Young-diagram inequalities for an SU(3) strip with four sites, one triangle, one square and one pendant site per cell

For each n ∈ ℤ, the sites aₙ, bₙ, cₙ and dₙ have three states (colours), P swaps two sites, and

H = Σₙ [P(aₙ, bₙ) + P(bₙ, cₙ) + P(aₙ, cₙ) + P(bₙ, dₙ) + P(bₙ, aₙ₊₁) + P(cₙ, bₙ₊₁)].

Bound the ground-state energy per cell, e, in exact rationals.

Bounds and percentage ranges are rounded outwards (lower ends down, upper ends up). The gap and percentages come from the printed bounds.

Averaged over n, let x = ⟨P(aₙ, bₙ) + P(bₙ, cₙ)⟩/2, y = ⟨P(aₙ, cₙ)⟩, z = ⟨P(bₙ, dₙ)⟩ and u = ⟨P(bₙ, aₙ₊₁) + P(cₙ, bₙ₊₁)⟩/2, so that e = 2x + y + z + 2u. A block here is two groups of sites, with one coupling inside each and one between them. The sum P(A) of all swaps in a group equals Σ(column − row) over the boxes of its Young diagram, which has at most three rows and is written by row lengths. The swaps across are P(A; B) = P(A ∪ B) − P(A) − P(B), and α⊗β → γ gives the diagrams of A, B and A ∪ B. A block's lowest level, averaged over its images under the lattice's symmetries, is a linear inequality on the means, and a linear program combines these.

Single bonds give x ≥ −1, y ≥ −1, z ≥ −1 and u ≥ −1, so e ≥ −2 − 1 − 1 − 2 = −6. Such blocks of three gain nothing in x, y, z and u alone.

Blocks of four sites:
- P(b₁, b₂; c₁, a₂) is least for [11]⊗[2] → [211], at −2 + 1 − 1 = −2, tied with [2]⊗[11] → [211] and [2]⊗[2] → [22], so x + u ≥ −1 (the last optimum had −2).
Then e = 2(x + u) + y + z ≥ −2 − 1 − 1 = −4. An optimal point is x = −1/2, y = −1, z = −1, u = −1/2.

Blocks of five sites:
- P(a₁, c₁, d₁, a₂; b₁) is least for [22]⊗[1] → [221], at −2 − 0 = −2, tied with [31]⊗[1] → [311], so 2x + z + u ≥ −2 (was −5/2).
- P(c₁, a₂, d₂, a₃; b₂) is least for [22]⊗[1] → [221], at −2 − 0 = −2, tied with [31]⊗[1] → [311], so x + z + 2u ≥ −2 (was −5/2).
Then e = (1/2)(2x + z + u) + (1/2)(x + z + 2u) + (1/2)(x + u) + y ≥ −1 − 1 − 1/2 − 1 = −7/2 = −3.5. An optimal point is x = −1/2, y = −1, z = −1/2, u = −1/2.

Blocks of six sites:
- P(c₁, a₂, c₂, d₂, a₃; b₂) is least for [32]⊗[1] → [321], at 0 − 2 = −2, tied with [41]⊗[1] → [411], so 2x + z + 2u ≥ −2 (was −5/2).
Then e = (2x + z + 2u) + y ≥ −2 − 1 = −3. An optimal point is x = −1, y = −1, z = 0, u = 0.

All two-group blocks of up to six among seven consecutive sites (ordered a₁, b₁, c₁, d₁, a₂, …), with 17 unknowns, stay at −3.

From above, take products of antisymmetrized blocks. A swap is −1 inside one, and between blocks its mean is the chance of equal colours. Periods of 1, 2 and 3 cells were searched.
- Single sites, repeated every cell: give colour 1 to a₁, d₁, colour 2 to b₁ and colour 3 to c₁. Then x = 0, y = 0, z = 0 and u = 0, so e ≤ 0.
- Pairs, repeated every cell: antisymmetrize a₁c₁ in colours {1, 2}; give colour 1 to d₁ and colour 3 to b₁. Then x = 0, y = −1, z = 0 and u = 0, so e ≤ −1.
- Up to three sites, repeated every cell: antisymmetrize a₁b₁c₁ in a singlet; give colour 1 to d₁. Then x = −1, y = −1, z = 1/3 and u = 1/3, so e ≤ −2.

Numerically, weighted clusters of 9 sites certify e ≥ −2.896 (0.6 s for the best cluster tried), and a matrix-product state of bond dimension 32 certifies e ≤ −2.764 (2 s). The gap between the rational bounds −3 and −2 is 1.00, about 21% of the best upper bound's depth below the infinite-temperature energy of 2. By the numerical bounds, the rational lower bound's own error is 10 to 24% of that gap.

The matrix-product state has x = −0.654, y = −0.925, z = −0.326 and u = −0.103 (uncertified).

With coupling J on the u bonds, e = 2x + y + z + 2Ju. Other blocks then matter too:
- P(a₁, c₁, d₁; b₁) is least for [21]⊗[1] → [211], at −2 − 0 = −2, so 2x + z ≥ −2.

J | optimal x, y, z, u | e ≥
0 to 1 | −1, −1, 0, 0 | −3
1 to 4 | 0, −1, 0, −1 | −1 − 2J